Testing a trial state with one node for a quartic single well

(a) A particle on the line has H = −d²/dx² + V with V = 4x⁴ − 9x³ (ħ²/2m = 1). E₀ < E₁ < … are its levels. The state ψ = (x − 3/2)φ with φ = e^(−2(x − 3/2)²) has as many nodes as the eigenfunction of E₁, and mean energy C. Prove or refute the claim E₁ ≤ C.
(b) As in (a), with V = 9x⁴ − 9x³, ψ = (x − 1/3)φ and φ = e^(−3(x − 1/2)²/2).

Bounds are rounded outwards (lower ones down, upper ones up), and C is rounded towards E₁. Gaps and percentages come from the rounded numbers as printed.

(a) The variational principle covers the trial state only if it is orthogonal to the exact lowest state. Here ψ′/φ = −4x² + 12x − 8. Averaging over the normalized φ², x is Gaussian with mean 3/2 and variance 1/8, so ⟨x⟩ = 3/2, ⟨x²⟩ = 19/8, ⟨x³⟩ = 63/16, ⟨x⁴⟩ = 435/64, ⟨x⁵⟩ = 1557/128 and ⟨x⁶⟩ = 11517/512. Then
  norm = ⟨x² − 3x + 9/4⟩ = 19/8 − 9/2 + 9/4 = 1/8
  kinetic = ⟨16x⁴ − 96x³ + 208x² − 192x + 64⟩ = 435/4 − 378 + 494 − 288 + 64 = 3/4
  potential = ⟨4x⁶ − 21x⁵ + 36x⁴ − 81x³/4⟩ = 11517/128 − 32697/128 + 3915/16 − 5103/64 = −33/64
so C = (3/4 − 33/64)/(1/8) = 15/8 > 1.87.

Let ξ = P exp(−∫W dx) have one node. States that vanish at ξ's node form a subspace of codimension one, on which Barta's argument works on each side, so E₁ ≥ inf U with U = Hξ/ξ = V + W′ − W² + (2WP′ − P″)/P. W is chosen to cancel the pole, and primes mean d/dx. Take P = x − 3/2 and W = 5x²/4 − 3x/4 − 27/16. Then
  2WP′ − P″ = 5x²/2 − 3x/2 − 27/8 = (5x/2 + 9/4)(x − 3/2)
  V + W′ − W² = 39x⁴/16 − 57x³/8 + 117x²/32 − x/32 − 921/256
  U = 39x⁴/16 − 57x³/8 + 117x²/32 + 79x/32 − 345/256
  U + 33/20 = (39/16)(x² − 19x/13 − 7/20)² + (1/24)(x − 3/10)² + 89x²/780 ≥ 0
so E₁ ≥ −33/20 = −1.65.

A second Ritz value is always an upper bound. Take φ = e^(−(x − 1)²) and the orthogonal χ = (x − 1)φ. Matrix elements are taken as (g, Hh) = ∫(g′h′ + Vgh). Averaging over the normalized φ², x is Gaussian with mean 1 and variance 1/4, so ⟨x⟩ = 1, ⟨x²⟩ = 5/4, ⟨x³⟩ = 7/4, ⟨x⁴⟩ = 43/16, ⟨x⁵⟩ = 71/16 and ⟨x⁶⟩ = 499/64. Then
  (φ, Hφ) = ⟨4x⁴ − 9x³ + 4x² − 8x + 4⟩ = 43/4 − 63/4 + 5 − 8 + 4 = −4
  (φ, Hχ) = ⟨4x⁵ − 13x⁴ + 13x³ − 12x² + 10x − 2⟩ = 71/4 − 559/16 + 91/4 − 15 + 10 − 2 = −23/16
  (χ, Hχ) = ⟨4x⁶ − 17x⁵ + 26x⁴ − 25x³ + 20x² − 8x + 1⟩ = 499/16 − 1207/16 + 559/8 − 175/4 + 25 − 8 + 1 = −1/8
  ‖χ‖² = ⟨x² − 2x + 1⟩ = 5/4 − 2 + 1 = 1/4
The Ritz values solve (E + 4)(E + 1/2) = 529/64, so E₀ ≤ −9/4 − √((7/4)² + 529/64) = −9/4 − 5√29/8 < −5.61 and E₁ ≤ −9/4 + √((7/4)² + 529/64) = 5√29/8 − 9/4 < 1.12. That is less than C, so the claim is true here.

So −1.65 ≤ E₁ ≤ 1.12, a gap of 41% of the spacing E₁ − E₀ (6.71). Numerically (uncertified) E₁ ≈ 0.330. On the same scale the lower bound misses it by 30%, and the upper by 12%.

(b) Here ψ′/φ = −3x² + 5x/2 + 1/2. Averaging over the normalized φ², x is Gaussian with mean 1/2 and variance 1/6, so ⟨x⟩ = 1/2, ⟨x²⟩ = 5/12, ⟨x³⟩ = 3/8, ⟨x⁴⟩ = 19/48, ⟨x⁵⟩ = 43/96 and ⟨x⁶⟩ = 319/576. Then
  norm = ⟨x² − 2x/3 + 1/9⟩ = 5/12 − 1/3 + 1/9 = 7/36
  kinetic = ⟨9x⁴ − 15x³ + 13x²/4 + 5x/2 + 1/4⟩ = 57/16 − 45/8 + 65/48 + 5/4 + 1/4 = 19/24
  potential = ⟨9x⁶ − 15x⁵ + 7x⁴ − x³⟩ = 319/64 − 215/32 + 133/48 − 3/8 = 127/192
so C = (19/24 + 127/192)/(7/36) = 837/112 > 7.47.

The harmonic potential V₀ = 121x²/16 − 121x/24 has levels eₙ = (11/4)(2n + 1) − 121/144. Since
  V − V₀ + 11/4 = 9x⁴ − 9x³ − 121x²/16 + 121x/24 + 11/4 = 9(x² − x/2 − 11/20)² + (11/144)(x + 3/5)² + x²/90 ≥ 0
min–max gives E₁ ≥ 1067/144 − 11/4 = 671/144.

Take φ = e^(−7(x − 1/4)²/4) and the orthogonal χ = (x − 1/4)φ. Averaging over the normalized φ², x is Gaussian with mean 1/4 and variance 1/7, so ⟨x⟩ = 1/4, ⟨x²⟩ = 23/112, ⟨x³⟩ = 55/448, ⟨x⁴⟩ = 1489/12544, ⟨x⁵⟩ = 5009/50176 and ⟨x⁶⟩ = 154183/1404928. Then
  (φ, Hφ) = ⟨9x⁴ − 9x³ + 49x²/4 − 49x/8 + 49/64⟩ = 13401/12544 − 495/448 + 161/64 − 49/32 + 49/64 = 21493/12544
  (φ, Hχ) = ⟨9x⁵ − 45x⁴/4 + 29x³/2 − 147x²/16 − 77x/64 + 175/256⟩ = 45081/50176 − 67005/50176 + 1595/896 − 483/256 − 77/256 + 175/256 = −9/56
  (χ, Hχ) = ⟨9x⁶ − 27x⁵/2 + 277x⁴/16 − 205x³/16 − 77x²/32 + 175x/64 + 625/1024⟩ = 1387647/1404928 − 135243/100352 + 412453/200704 − 11275/7168 − 253/512 + 175/256 + 625/1024 = 80949/87808
  ‖χ‖² = ⟨x² − x/2 + 1/16⟩ = 23/112 − 1/8 + 1/16 = 1/7
The Ritz values solve (E − 21493/12544)(E − 80949/12544) = 81/448, so E₀ ≤ 51221/12544 − √((929/392)² + 81/448) < 1.68 and E₁ ≤ 51221/12544 + √((929/392)² + 81/448) < 6.50. That is less than C, so the claim is true here.

So 4.65 ≤ E₁ ≤ 6.50, a gap of 38% of the spacing E₁ − E₀ (4.85). Numerically (uncertified) E₁ ≈ 6.261. On the same scale the lower bound misses it by 33%, and the upper by 4.9%.